Certified bond orders and charges of a C₉H₉ cation with one octagon in the Pariser–Parr–Pople model

The neutral parent is C₉H₉, with the SMILES [CH2]C1=CC=CC=CC=C1. Its nine carbons, numbered in that order, have one π orbital each, and the nine bonds are 1–2–…–9 and 2–9. The Hamiltonian is H = −t Σ hᵢⱼ + U Σ nᵢ↑nᵢ↓ + Σ Vᵢⱼ(nᵢ − 1)(nⱼ − 1), where hᵢⱼ = Σσ (c†ᵢσ cⱼσ + h.c.) hops along a bond. Here t = 2.4 eV and U = 11.26 eV. The geometry is idealized as flat, with bonds of 1.4 Å, regular rings and radial bonds from the rings. The last sum has each pair of atoms once. At r Å apart, Vᵢⱼ is Ohno's form U/√(1 + (Ur/14.4)²) rounded to 0.01 eV, which at the shortest distances gives 7.59 eV at 1.40 Å, 5.42 eV at 2.33 Å and 4.99 eV at 2.59 Å.

Consider the lowest state of this finite lattice model with eight π electrons and total spin S = Sᶻ = 0, or the equal mixture if there are several. We bound its expectation values of 12 local operators X, such as h₁₂, n₂, n₁↑n₁↓ and S₁·S₂. A bond's order is ⟨hᵢⱼ⟩/2.

Bounds are rounded outwards (lower ones down, upper ones up, after a tiny safety margin that can shift even round values). Ratios and percentages come from the printed numbers.

The Hückel levels are ±5.002, ±3.772, ±3.394, ±1.036 and 0 eV, so eight free electrons close a shell below a gap of 1.036 eV. Atom by atom, the frontier orbitals are (0.60, 0.26, −0.25, −0.37, 0.09, 0.40, 0.09, −0.37, −0.25) at −1.036 eV and (0, 0, 0.50, 0, −0.50, 0, 0.50, 0, −0.50) at 0 eV. A Lanczos vector of spin 0 over 15,876 determinants shows that the lowest singlet has ⟨H⟩ ≤ −21.0507 eV, against −19.7062 eV for the best determinant found, a correlation energy of 1.3445 eV. So that singlet's ⟨X⟩ lies between the least and greatest values over all moments that obey its ceiling on ⟨H⟩, make ⟨A†B⟩ a positive semidefinite matrix, and have ⟨A†Z⟩ = 0 for Z = Σnᵢ − 8 and the total Sᶻ and S⁺. They are also invariant under spin rotations and the symmetry (3↔9, 4↔8, 5↔7). A and B run over 1, cᵢσ, nᵢ, nᵢ↑nᵢ↓, cᵢ↑cᵢ↓ and the spins Sᵢ and the families below, together with adjoints, spin-rotated images and i ↔ j.

level | added | moments | ⟨H⟩ ≥ | room under the ceiling | room/correlation energy | seconds for all X
1 | nᵢ↓cᵢ↑ on the 9 atoms | 216 | −25.2470 | 4.1963 | 312% | 3.1
2 | c†c and cc on all 36 pairs (the D, Q and G conditions) | 1131 | −21.4804 | 0.4297 | 32% | 150
3 | Sᶻᵢcⱼ↑ + S⁻ᵢcⱼ↓ on the 9 bonds; nᵢcⱼ↑ on the 9 bonds; c†ⱼ↓cᵢ↑cᵢ↓ on the 9 bonds | 1865 | −21.4258 | 0.3751 | 28% | 270
4 | stationarity conditions, ⟨[H, A†B]⟩ = 0, true of any eigenstate, for A and B of the form cᵢ↑ or nᵢ↓cᵢ↑ | 1922 | −21.4250 | 0.3743 | 28% | 300

Each end of each interval on ⟨X⟩ has its own verified certificate.

X | free electrons | level 1 | level 2 | level 3 | level 4 | symmetry-averaged trial state
h₁₂ | 1.588 | [−0.76, 2.01] | [0.87, 1.81] | [0.923, 1.791] | [1.015, 1.697] | 1.516
h₂₃ | 0.852 | [−0.29, 1.42] | [0.45, 1.12] | [0.486, 1.097] | [0.617, 1.009] | 0.776
h₃₄ | 1.447 | [−0.03, 1.98] | [0.98, 1.65] | [1.019, 1.634] | [1.097, 1.546] | 1.429
h₄₅ | 1.133 | [−0.17, 1.92] | [0.69, 1.39] | [0.725, 1.367] | [0.846, 1.257] | 1.047
h₅₆ | 1.275 | [0.05, 1.42] | [0.90, 1.37] | [0.935, 1.359] | [0.992, 1.317] | 1.242
h₁₂ − h₂₃ | 0.736 | [−1.97, 2.19] | [−0.18, 1.32] | [−0.124, 1.271] | [0.046, 1.043] | 0.740
n₂ | 1.000 | [0.14, 1.84] | [0.75, 1.36] | [0.771, 1.336] | [0.896, 1.150] | 1.096
n₅ | 0.750 | [0.21, 1.58] | [0.53, 1.03] | [0.544, 1.003] | [0.659, 0.926] | 0.718
n₁↑n₁↓ | 0.250 | [−0.01, 0.76] | [0.00, 0.23] | [0.002, 0.217] | [0.018, 0.150] | 0.081
n₂↑n₂↓ | 0.250 | [−0.01, 0.86] | [0.06, 0.44] | [0.082, 0.426] | [0.126, 0.342] | 0.256
S₁·S₂ | −0.237 | [−0.74, 0.74] | [−0.51, −0.09] | [−0.487, −0.111] | [−0.459, −0.125] | −0.337
S₂·S₃ | −0.068 | [−0.70, 0.70] | [−0.24, 0.03] | [−0.217, 0.010] | [−0.210, 0.005] | −0.081

Level 2 proves that the interaction lowers ⟨n₁↑n₁↓⟩. Level 4 proves that bond 1–2 has a higher order than 2–3 and that atom 5 has a positive π charge. No level proves that the interaction lowers ⟨S₁·S₂⟩ or that atom 2 has a negative π charge, as in the trial state. Subtracting level 4's intervals of h₁₂ and h₂₃ would give [0.006, 1.080], 1.08 times as wide as bounding the difference itself. Stationarity narrows the intervals by 5% for S₂·S₃ up to 55% for n₂.

A worse trial state raises the ceiling. At level 3 the interval for h₂₃ then grows like this:

ceiling raised by | room | interval | width/√room
0 | 0.3751 | [0.486, 1.097] | 1.0
0.4 | 0.7751 | [0.335, 1.200] | 0.98
1 | 1.3751 | [0.164, 1.293] | 0.96
6 | 6.3751 | [−0.655, 1.415] | 0.82

From the first row to the third, the width goes as the room to the power 0.47, near the ½ expected if the least energy at fixed ⟨X⟩ is quadratic in ⟨X⟩.